A Schur complement for the Bose–Hubbard model on a triangular prism

The bonds ⟨ij⟩ are 1–2, 1–3, 1–4, 2–3, 2–5, 3–6, 4–5, 4–6, 5–6. N bosons have H = −Σ t(bᵢ†bⱼ + bⱼ†bᵢ) + Σ U nᵢ(nᵢ − 1)/2. Enclose the lowest eigenvalue E₀ for
  (a) N = 3; t = 1; U = 1
  (b) N = 3; t = 1; U = 6
  (c) N = 3; t = 2; U = 1

Bounds, including intermediate ones, are rounded outwards (lower ones down, upper ones up). Percentages come from the rounded numbers as printed.

(a) Use the symmetric wavefunction ψ of the N positions, labelled by the sites' occupations. A hop from a site with n bosons then carries a factor n. No off-diagonal element is positive, so by Perron–Frobenius some ground state is nonnegative and has every symmetry. Up to the site permutations (1 5 3 4 2 6) and (1 2)(4 5), the amplitudes (with their weights) are ψ₁ on 300000 (6), ψ₂ on 210000 (36), ψ₃ on 200100 (18), ψ₄ on 200010 (36), ψ₅ on 111000 (12), ψ₆ on 110100 (72), ψ₇ on 110001 (36). The weight w counts the configurations that share an amplitude, times N!/Π nᵢ!. H is symmetric for the squared norm Σ wψ², and ⟨H⟩ = Σ wψ(Hψ)/Σ wψ². On the amplitudes, H acts as
  (Hψ)₁ = 3ψ₁ − 6ψ₂ − 3ψ₃
  (Hψ)₂ = −ψ₁ − 2ψ₂ − ψ₄ − 2ψ₅ − 2ψ₆
  (Hψ)₃ = −ψ₁ − ψ₃ − 2ψ₄ − 4ψ₆
  (Hψ)₄ = −ψ₂ − ψ₃ − 4ψ₆ − 2ψ₇
  (Hψ)₅ = −6ψ₂ − 3ψ₇
  (Hψ)₆ = −ψ₂ − ψ₃ − 2ψ₄ − 3ψ₆ − 2ψ₇
  (Hψ)₇ = −2ψ₄ − ψ₅ − 4ψ₆ − 2ψ₇

Single out ψ₆, which has the lowest diagonal entry. Call its index a, and write Hₐₖ for the coefficient of ψₖ in (Hψ)ₐ. The block Q of the other amplitudes has no positive off-diagonal element. So for any positive vector u, it exceeds the diagonal matrix of the ratios dₖ = (Qu)ₖ/uₖ by a sum of squares. Eliminating those amplitudes then proves H ≥ E, if E is below every dₖ and Σₖ HₐₖHₖₐ/(dₖ − E) ≤ Hₐₐ − E. With u = (23, 29, 30, 32, 33, 36) the ratios are −195/23, −179/29, −39/10, −131/32, −94/11, −169/36, and E = −8.56 passes:
  2/(−179/29 + 8.56) + 4/(−39/10 + 8.56) + 8/(−131/32 + 8.56) + 8/(−169/36 + 8.56) ≤ 5.5569 ≤ −3 + 8.56 = 5.56.

For an upper bound, ψ = (5, 6, 7, 7, 7, 8, 8) has Hψ = (−42, −54, −58, −61, −60, −67, −69) and ⟨H⟩ = (−1260 − 11664 − 7308 − 15372 − 5040 − 38592 − 19872)/(150 + 1296 + 882 + 1764 + 588 + 4608 + 2304) = −2753/322 ≤ −8.5496. Second-order perturbation theory, Hₐₐ − Σₖ HₐₖHₖₐ/(Hₖₖ − Hₐₐ), gives −3 − 2 − 2 − 8/3 − 8 ≈ −17.667, provably too low.

Hence −8.56 ≤ E₀ ≤ −8.5496, a gap of 0.12% of the trial energy's depth below the best unsymmetrized configuration (at 0). Numerically (uncertified) E₀ ≈ −8.5567, so the upper bound has 68% of the slack.

(b) Now
  (Hψ)₁ = 18ψ₁ − 6ψ₂ − 3ψ₃
  (Hψ)₂ = −ψ₁ + 3ψ₂ − ψ₄ − 2ψ₅ − 2ψ₆
  (Hψ)₃ = −ψ₁ + 4ψ₃ − 2ψ₄ − 4ψ₆
  (Hψ)₄ = −ψ₂ − ψ₃ + 5ψ₄ − 4ψ₆ − 2ψ₇
  (Hψ)₅ = −6ψ₂ − 3ψ₇
  (Hψ)₆ = −ψ₂ − ψ₃ − 2ψ₄ − 3ψ₆ − 2ψ₇
  (Hψ)₇ = −2ψ₄ − ψ₅ − 4ψ₆ − 2ψ₇

Single out ψ₆. With u = (2, 4, 4, 5, 7, 9) the ratios are 0, −9/4, 1, −1/5, −51/7, −35/9, and E = −7.33 passes:
  2/(−9/4 + 7.33) + 4/(1 + 7.33) + 8/(−1/5 + 7.33) + 8/(−35/9 + 7.33) ≤ 4.3208 ≤ −3 + 7.33 = 4.33.

With u = (6, 15, 17, 20, 28, 38) the ratios are −11/2, −37/15, 22/17, −2/5, −51/7, −72/19, and E = −7.31 passes:
  2/(−37/15 + 7.31) + 4/(22/17 + 7.31) + 8/(−2/5 + 7.31) + 8/(−72/19 + 7.31) ≤ 4.3080 ≤ −3 + 7.31 = 4.31.

For an upper bound, ψ = (1, 3, 3, 4, 6, 7, 8) has Hψ = (−9, −22, −25, −30, −42, −51, −58) and ⟨H⟩ = (−54 − 2376 − 1350 − 4320 − 3024 − 25704 − 16704)/(6 + 324 + 162 + 576 + 432 + 3528 + 2304) = −4461/611 ≤ −7.3011. Second-order perturbation theory gives −3 − 1/3 − 4/7 − 1 − 8 ≈ −12.905, provably too low.

Hence −7.31 ≤ E₀ ≤ −7.3011, a gap of 0.12% of the trial energy's depth below the best unsymmetrized configuration (at 0). Numerically E₀ ≈ −7.30498, so the lower bound has 56% of the slack.

(c) Now
  (Hψ)₁ = 3ψ₁ − 12ψ₂ − 6ψ₃
  (Hψ)₂ = −2ψ₁ − 5ψ₂ − 2ψ₄ − 4ψ₅ − 4ψ₆
  (Hψ)₃ = −2ψ₁ − 3ψ₃ − 4ψ₄ − 8ψ₆
  (Hψ)₄ = −2ψ₂ − 2ψ₃ − ψ₄ − 8ψ₆ − 4ψ₇
  (Hψ)₅ = −12ψ₂ − 6ψ₇
  (Hψ)₆ = −2ψ₂ − 2ψ₃ − 4ψ₄ − 6ψ₆ − 4ψ₇
  (Hψ)₇ = −4ψ₄ − 2ψ₅ − 8ψ₆ − 4ψ₇

Single out ψ₆. With u = (32, 36, 36, 37, 39, 40) the ratios are −69/4, −79/6, −80/9, −341/37, −224/13, −193/20, and E = −17.56 passes:
  8/(−79/6 + 17.56) + 16/(−80/9 + 17.56) + 32/(−341/37 + 17.56) + 32/(−193/20 + 17.56) ≤ 11.5469 ≤ −6 + 17.56 = 11.56.

For an upper bound, ψ = (7, 8, 8, 8, 9, 9, 9) has Hψ = (−123, −142, −142, −148, −150, −154, −158) and ⟨H⟩ = (−5166 − 40896 − 20448 − 42624 − 16200 − 99792 − 51192)/(294 + 2304 + 1152 + 2304 + 972 + 5832 + 2916) ≤ −17.5173. Second-order perturbation theory gives −6 − 8 − 16/3 − 32/5 − 16 ≈ −41.733, provably too low.

Hence −17.56 ≤ E₀ ≤ −17.5173, a gap of 0.24% of the trial energy's depth below the best unsymmetrized configuration (at 0). Numerically E₀ ≈ −17.5303, so the lower bound has 70% of the slack.